Casimir bounds for a Heisenberg magnet in a field on an infinite kagome strip

Site i has spin sᵢ and spin vector Sᵢ (ħ = 1). H is the sum of h over all shifts of the site numbers by multiples of 5. Enclose the ground-state energy per cell, e₀, for
  (a) h = −S₁·S₂ + 2S₁·S₃ − S₂·S₃ − S₂·S₆ + 3S₃·S₄ + 2S₃·S₅ − S₄·S₅ − S₅·S₉ − 2(S₁ᶻ + S₂ᶻ + S₃ᶻ + S₄ᶻ + S₅ᶻ), with all spins 1/2
  (b) h = S₁·S₂ + S₁·S₃ + 3S₂·S₃ + S₂·S₆ + S₃·S₄ + 3S₃·S₅ + S₄·S₅ + S₅·S₉ − 5(S₁ᶻ + S₂ᶻ + S₃ᶻ + S₄ᶻ + S₅ᶻ), with all spins 1/2

Bounds are rounded outwards (lower ones down, upper ones up). Percentages come from the rounded numbers as printed.

(a) Giving each term its own lowest eigenvalue, e₀ ≥ −23/2. Larger blocks can do better, and the addition of angular momenta solves some of them. Translates of a term count as the same term.

If the spins of two groups of sites add up to p ≥ q, the scalar product of their spin vectors is at least −q(p + 1). Two groups of sites whose spins add up to p and q have, at total spin S, a scalar product of at least [S(S+1) − p(p+1) − q(q+1)]/2. When a block's field μ equals one of its allowed values of S, S(S+1)/2 − μS is least there. Allowing single bonds to take shares of the field, write h as the sum of the left sides in
  −S₁·S₂ ≥ −1/4
  −S₂·S₃ ≥ −1/4
  −S₂·S₆ ≥ −1/4
  −S₄·S₅ ≥ −1/4
  −S₅·S₉ ≥ −1/4
  2(−S₂ᶻ) ≥ −1
  2(−S₄ᶻ) ≥ −1
  2(−S₅ᶻ) ≥ −1
  2[S₁·S₃ − (S₁ + S₃)ᶻ] ≥ 2[(2 − 2·(3/4))/2 − 1] = −3/2
  3S₃·S₄ ≥ −3·(1/2)·(3/2) = −9/4
  2S₃·S₅ ≥ −2·(1/2)·(3/2) = −3/2
So e₀ ≥ −19/2 = −9.5.

Allowing stars (a site with some of its neighbours), write h as the sum of the left sides in
  −S₁·S₂ ≥ −1/4
  −S₂·S₃ ≥ −1/4
  −S₂·S₆ ≥ −1/4
  −S₄·S₅ ≥ −1/4
  −S₅·S₉ ≥ −1/4
  2(−S₂ᶻ) ≥ −1
  S₃·S₄ ≥ −(1/2)·(3/2) = −3/4
  S₃·(S₁ + S₄ + S₅) ≥ −(1/2)·(5/2) = −5/4
  S₃·(S₁ + S₄ + S₅) − 2(S₁ + S₃ + S₄ + S₅)ᶻ ≥ (6 − 3/4 − 15/4)/2 − 4 = −13/4
The shared terms add up: 1 + 1 + 1 = 3 for S₃·S₄; 1 + 1 = 2 for S₁·S₃, S₃·S₅; −1·2 = −2 for S₃ᶻ, S₁ᶻ, S₄ᶻ, S₅ᶻ. So e₀ ≥ −15/2 = −7.5. Allowing fully connected groups gains nothing.

For an upper bound, take the state, repeated every five sites, with
  S₁ + S₄ + S₅ (spin 3/2) and S₃ coupled to spin 1 up, with scalar product −5/4 and ⟨S₁ᶻ⟩ = ⟨S₄ᶻ⟩ = ⟨S₅ᶻ⟩ = 5/12, ⟨S₃ᶻ⟩ = −1/4
  S₂ᶻ = 1/2
In a group of sites at its largest spin p, Sᵢ acts as sᵢ/p times the group's spin, and an inner bond gives sᵢsⱼ. The moments follow from a rule: if spins p and q are coupled to total spin S with Sᶻ = S, the first has the mean z component [S(S+1) + p(p+1) − q(q+1)]/(2S + 2). A bond between separate factors of the state gives ⟨Sᵢᶻ⟩⟨Sⱼᶻ⟩. This gives ⟨h⟩ = −(5/12)·(1/2) + 2·(−5/12) − (1/2)·(−1/4) − (1/2)·(5/12) + 3·(−5/12) + 2·(−5/12) − 1/4 − (5/12)·(5/12) − 2·(3/2) = −955/144 ≤ −6.6319.

Hence −7.5 ≤ e₀ ≤ −6.6319, a gap of 13% of the trial energy's depth below the spectrum's mean (at 0). A ring of 10 sites gives −6.739 (uncertified).

(b) Term by term, e₀ ≥ −43/2.

Allowing single bonds to take shares of the field, write h as the sum of the left sides in
  2(−S₁ᶻ) ≥ −1
  2(−S₄ᶻ) ≥ −1
  3(−S₅ᶻ) ≥ −3/2
  S₆·S₂ − (S₂ + S₆)ᶻ ≥ (2 − 2·(3/4))/2 − 1 = −3/4
  S₁·S₂ − (S₁ + S₂)ᶻ ≥ −3/4
  S₁·S₃ − (S₁ + S₃)ᶻ ≥ −3/4
  3[S₂·S₃ − (S₂ + S₃)ᶻ] ≥ 3[(2 − 2·(3/4))/2 − 1] = −9/4
  S₃·S₄ − (S₃ + S₄)ᶻ ≥ −3/4
  3S₃·S₅ ≥ −9/4
  S₉·S₅ − (S₅ + S₉)ᶻ ≥ −3/4
  S₄·S₅ − (S₄ + S₅)ᶻ ≥ −3/4
Here −2 − 1 − 1 − 1 = −5 for S₁ᶻ, S₄ᶻ; −3 − 1 − 1 = −5 for S₅ᶻ; −1 − 1 − 3 = −5 for S₂ᶻ; −1 − 3 − 1 = −5 for S₃ᶻ. So e₀ ≥ −25/2 = −12.5.

Allowing stars, write h as the sum of the left sides in
  (1/2)[S₂·S₃ − (S₂ + S₃)ᶻ] ≥ (1/2)[(2 − 2·(3/4))/2 − 1] = −3/8
  (1/2)[S₃·S₅ − (S₃ + S₅)ᶻ] ≥ −3/8
  S₂·(S₁ + S₆) − (3/2)(S₁ + S₂ + S₆)ᶻ ≥ (15/4 − 3/4 − 2)/2 − 9/4 = −7/4
  (2/3)S₃·(S₂ + S₅) ≥ −(2/3)·(1/2)·2 = −2/3
  (4/3)[S₃·(S₂ + S₅) − (3/2)(S₂ + S₃ + S₅)ᶻ] ≥ (4/3)[(15/4 − 3/4 − 2)/2 − 9/4] = −7/3
  (1/2)[S₃·(S₁ + S₂ + S₄) − 2(S₁ + S₂ + S₃ + S₄)ᶻ] ≥ (1/2)[(6 − 3/4 − 15/4)/2 − 4] = −13/8
  (1/2)[S₃·(S₁ + S₄ + S₅) − 2(S₁ + S₃ + S₄ + S₅)ᶻ] ≥ −13/8
  S₅·(S₄ + S₉) − (3/2)(S₄ + S₅ + S₉)ᶻ ≥ −7/4
Here 1/2 + 2/3 + 4/3 + 1/2 = 3 for S₂·S₃, S₃·S₅; −1/2 − 1·(3/2) − (4/3)·(3/2) − (1/2)·2 = −5 for S₂ᶻ; −1/2 − 1/2 − (4/3)·(3/2) − (1/2)·2 − (1/2)·2 = −5 for S₃ᶻ; −1/2 − (4/3)·(3/2) − (1/2)·2 − 1·(3/2) = −5 for S₅ᶻ; −1·3 − (1/2)·2 − (1/2)·2 = −5 for S₁ᶻ; 1/2 + 1/2 = 1 for S₁·S₃, S₃·S₄; −(1/2)·2 − (1/2)·2 − 1·3 = −5 for S₄ᶻ. So e₀ ≥ −21/2 = −10.5.

Over all pairs of a group with total spin S, Σ Sᵢ·Sⱼ = [S(S+1) − Σ sᵢ(sᵢ+1)]/2. Allowing fully connected groups, write h as the sum of the left sides in
  (5/4)(−S₁ᶻ) ≥ −5/8
  (5/4)(−S₄ᶻ) ≥ −5/8
  (1/2)[S₆·S₂ − (S₂ + S₆)ᶻ] ≥ −3/8
  (1/2)[S₉·S₅ − (S₅ + S₉)ᶻ] ≥ −3/8
  (1/2)[S₂·(S₁ + S₆) − (3/2)(S₁ + S₂ + S₆)ᶻ] ≥ (1/2)[(15/4 − 3/4 − 2)/2 − 9/4] = −7/8
  (7/12)S₃·(S₂ + S₅) ≥ −(7/12)·(1/2)·2 = −7/12
  (5/3)[S₃·(S₂ + S₅) − (3/2)(S₂ + S₃ + S₅)ᶻ] ≥ (5/3)[(15/4 − 3/4 − 2)/2 − 9/4] = −35/12
  (1/4)[S₃·(S₁ + S₂ + S₄) − 2(S₁ + S₂ + S₃ + S₄)ᶻ] ≥ (1/4)[(6 − 3/4 − 15/4)/2 − 4] = −13/16
  (1/4)[S₃·(S₁ + S₄ + S₅) − 2(S₁ + S₃ + S₄ + S₅)ᶻ] ≥ −13/16
  (1/2)[S₅·(S₄ + S₉) − (3/2)(S₄ + S₅ + S₉)ᶻ] ≥ −7/8
  (1/2)[S₁·S₂ + S₁·S₃ + S₂·S₃ − (3/2)(S₁ + S₂ + S₃)ᶻ] ≥ (1/2)[(15/4 − 3·(3/4))/2 − 9/4] = −3/4
  (1/2)[S₃·S₄ + S₃·S₅ + S₄·S₅ − (3/2)(S₃ + S₄ + S₅)ᶻ] ≥ −3/4
Here −5/4 − 1/2 − (1/2)·3 − (1/4)·2 − (1/4)·2 − (1/2)·(3/2) = −5 for S₁ᶻ; −5/4 − 1/2 − (1/4)·2 − (1/4)·2 − (1/2)·3 − (1/2)·(3/2) = −5 for S₄ᶻ; 1/2 + 1/2 = 1 for S₂·S₆, S₅·S₉, S₁·S₂, S₄·S₅; −1/2 − (1/2)·(3/2) − (5/3)·(3/2) − (1/4)·2 − (1/2)·(3/2) = −5 for S₂ᶻ; −1/2 − (5/3)·(3/2) − (1/4)·2 − (1/2)·(3/2) − (1/2)·(3/2) = −5 for S₅ᶻ; 7/12 + 5/3 + 1/4 + 1/2 = 3 for S₂·S₃, S₃·S₅; −(5/3)·(3/2) − (1/4)·2 − (1/4)·2 − (1/2)·(3/2) − (1/2)·(3/2) = −5 for S₃ᶻ; 1/4 + 1/4 + 1/2 = 1 for S₁·S₃, S₃·S₄. So e₀ ≥ −83/8 = −10.375.

For an upper bound, take the state, repeated every ten sites, with
  S₂ + S₅ (spin 1) and S₃ coupled to spin 1/2 up, with scalar product −1 and ⟨S₂ᶻ⟩ = ⟨S₅ᶻ⟩ = 1/3, ⟨S₃ᶻ⟩ = −1/6
  S₁ᶻ = S₁₀ᶻ = S₁₄ᶻ = S₆ᶻ = S₇ᶻ = S₈ᶻ = S₉ᶻ = 1/2
Two cells give e₀ ≤ [(1/2)·(1/3) + (1/2)·(−1/6) + 3·(−1/2) + (1/3)·(1/2) + (−1/6)·(1/2) + 3·(−1/2) + (1/2)·(1/3) + (1/3)·(1/2) + (1/2)·(1/2) + (1/2)·(1/2) + 3·(1/2)·(1/2) + (1/2)·(1/2) + (1/2)·(1/2) + 3·(1/2)·(1/2) + 1/4 + 1/4 − 5·4]/2 = −39/4 = −9.75.

Hence −10.375 ≤ e₀ ≤ −9.75, a gap of 6.4% of the trial energy's depth below the spectrum's mean (at 0). A ring of 10 sites gives −10.038.